Bounds on the charge gap of a C₁₀H₁₀ hydrocarbon with one triangle in the Hubbard model

The molecule is C₁₀H₁₀, with the SMILES C=CC(=C)C=C1C(=C)C1=C. Its 10 carbons, numbered in that order, have one π orbital each, and the 10 bonds are 1–2–3–4, 5–6–7–8, 9–10, 3–5, 6–9 and 7–9. The Hamiltonian is H = −t Σ hᵢⱼ + U Σ nᵢ↑nᵢ↓, where hᵢⱼ = Σσ (c†ᵢσ cⱼσ + h.c.) hops along a bond. Here t = 1 and U = 1, so energies are in units of t.

E(N) is the lowest energy of this finite lattice model with N π electrons and any spin. We bound Δ = E(11) + E(9) − 2E(10), the model's ionization energy less its electron affinity.

Bounds are rounded outwards (lower ones down, upper ones up, after a tiny safety margin that can shift even round values). Differences and percentages come from the printed numbers.

The Hückel levels are −2.4565, −1.8263, −0.8382, −0.6180, −0.3911, 0.3158, 0.7407, 1.4481, 1.6180 and 2.0074, so 10 free electrons close a shell below a gap of 0.7069. Atom by atom, the frontier orbitals are (0.27, 0.11, −0.23, −0.59, 0.39, 0.38, −0.12, −0.31, −0.12, −0.31) at −0.3911 and (0.17, −0.05, −0.15, 0.49, −0.38, 0.27, 0.15, −0.47, 0.15, −0.47) at 0.3158.

energy | N = 9 | N = 10 | N = 11 | second difference
free electrons | −11.8691 | −12.2602 | −11.9444 | 0.7069
least interaction energy | 0 | 0 | 1 | 1
best determinant found (upper bounds) | −9.885 | −9.754 | −8.940 | 0.683
Lanczos vector (upper bounds) | −10.074 | −9.980 | −9.116 | 0.770

The Lanczos vectors have spins 1/2, 0 and 1/2. To prove Δ > 0, lower bounds on E(9) and E(11) must add up to more than 2×(−9.980) = −19.960. For each N we minimize ⟨H⟩ over moments for which ⟨A†B⟩ is a positive semidefinite matrix and ⟨A†(Σnᵢ − N)⟩ = 0, averaging over the symmetry (7↔9, 8↔10), and verify the dual solution in interval arithmetic. For N = 9 and 11 every multiplet has a member with total Sᶻ = ½, so that is fixed too. Rung 0 draws A and B from 1, cᵢσ, nᵢ, nᵢ↑nᵢ↓, cᵢ↑cᵢ↓ and the spins Sᵢ, and each later rung adds a family, all together with adjoints, spin-rotated images and i ↔ j.

rung | added | most moments | seconds | E(9) ≥ | E(10) ≥ | E(11) ≥ | Δ ≥ | Δ ≤
0 | – | 421 | 0.4 | −11.870 | −12.236 | −10.938 | −2.848 | 5.282
1 | nᵢ↓cᵢ↑ on the 10 atoms | 603 | 0.6 | −10.288 | −10.123 | −9.275 | 0.397 | 1.056
2 | Sᶻᵢcⱼ↑ + S⁻ᵢcⱼ↓ on the 10 bonds | 1231 | 4.3 | −10.148 | −10.036 | −9.187 | 0.625 | 0.882
3 | Sᶻᵢcₖ↑ + S⁻ᵢcₖ↓ on the 11 pairs i, k two bonds apart | 2386 | 21 | −10.118 | −10.005 | −9.159 | 0.683 | 0.820
4 | c†ⱼ↓cᵢ↑cᵢ↓ on the 10 bonds | 3622 | 55 | −10.110 | −10.004 | −9.152 | 0.698 | 0.818
5 | c†ᵢσ cⱼσ′ and cᵢσ cⱼσ′ on the 10 bonds | 4296 | 91 | −10.100 | −10.000 | −9.142 | 0.718 | 0.810

Rung 1 is the first to prove Δ > 0. By the last, 10 electrons are favoured over both 9 and 11 for every chemical potential between −9.980 + 10.100 = 0.120 and −9.142 + 9.980 = 0.838. From rung 5 on, the interaction provably widens the free gap of 0.7069. Rung 4 shows that the determinants' 0.683 is too low. The last brackets on the three energies are 0.026, 0.020 and 0.026 wide, which makes that on Δ 0.092 wide, or 12% of the trial states' |Δ|.

Rung 3 gives these bounds when it is told less about the sector.

rung 3 with | E(9) ≥ | E(10) ≥ | E(11) ≥ | Δ ≥ | Δ ≤
no condition on Sᶻ | −10.143 | −10.005 | −9.196 | 0.621 | 0.820
only ⟨Σnᵢ⟩ = N | −10.143 | −10.005 | −9.196 | 0.621 | 0.820

These are some of the last rung's uncertified moments, with the symmetry-averaged trial states' in brackets.

moment | N = 9 | N = 10 | N = 11
⟨n₁⟩ | 0.924 (0.924) | 0.999 (1.000) | 1.050 (1.043)
⟨n₂⟩ | 0.978 (0.979) | 1.000 (1.000) | 1.015 (1.010)
⟨n₃⟩ | 0.911 (0.910) | 0.998 (0.999) | 1.060 (1.055)
⟨n₄⟩ | 0.783 (0.778) | 1.009 (1.012) | 1.192 (1.192)
⟨n₅⟩ | 0.893 (0.896) | 1.034 (1.034) | 1.173 (1.176)
⟨n₆⟩ | 0.774 (0.772) | 0.941 (0.943) | 1.038 (1.039)
⟨n₇⟩ | 0.913 (0.916) | 0.953 (0.953) | 1.003 (1.002)
Σ⟨nᵢ↑nᵢ↓⟩ | 1.549 (1.593) | 2.021 (2.055) | 2.586 (2.632)

For other values of U rung 3 gives:

U | E(9) | E(10) | E(11) | Δ ≥ | trial Δ | Δ ≤
2 | [−8.800, −8.669] | [−8.212, −8.138] | [−6.801, −6.668] | 0.675 | 0.939 | 1.087
4 | [−7.072, −6.776] | [−5.721, −5.584] | [−3.022, −2.707] | 1.074 | 1.685 | 1.959
8 | [−5.401, −4.984] | [−3.302, −3.190] | [2.650, 3.127] | 3.629 | 4.523 | 4.747
16 | [−4.207, −3.790] | [−1.709, −1.660] | [11.794, 12.305] | 10.907 | 11.835 | 11.933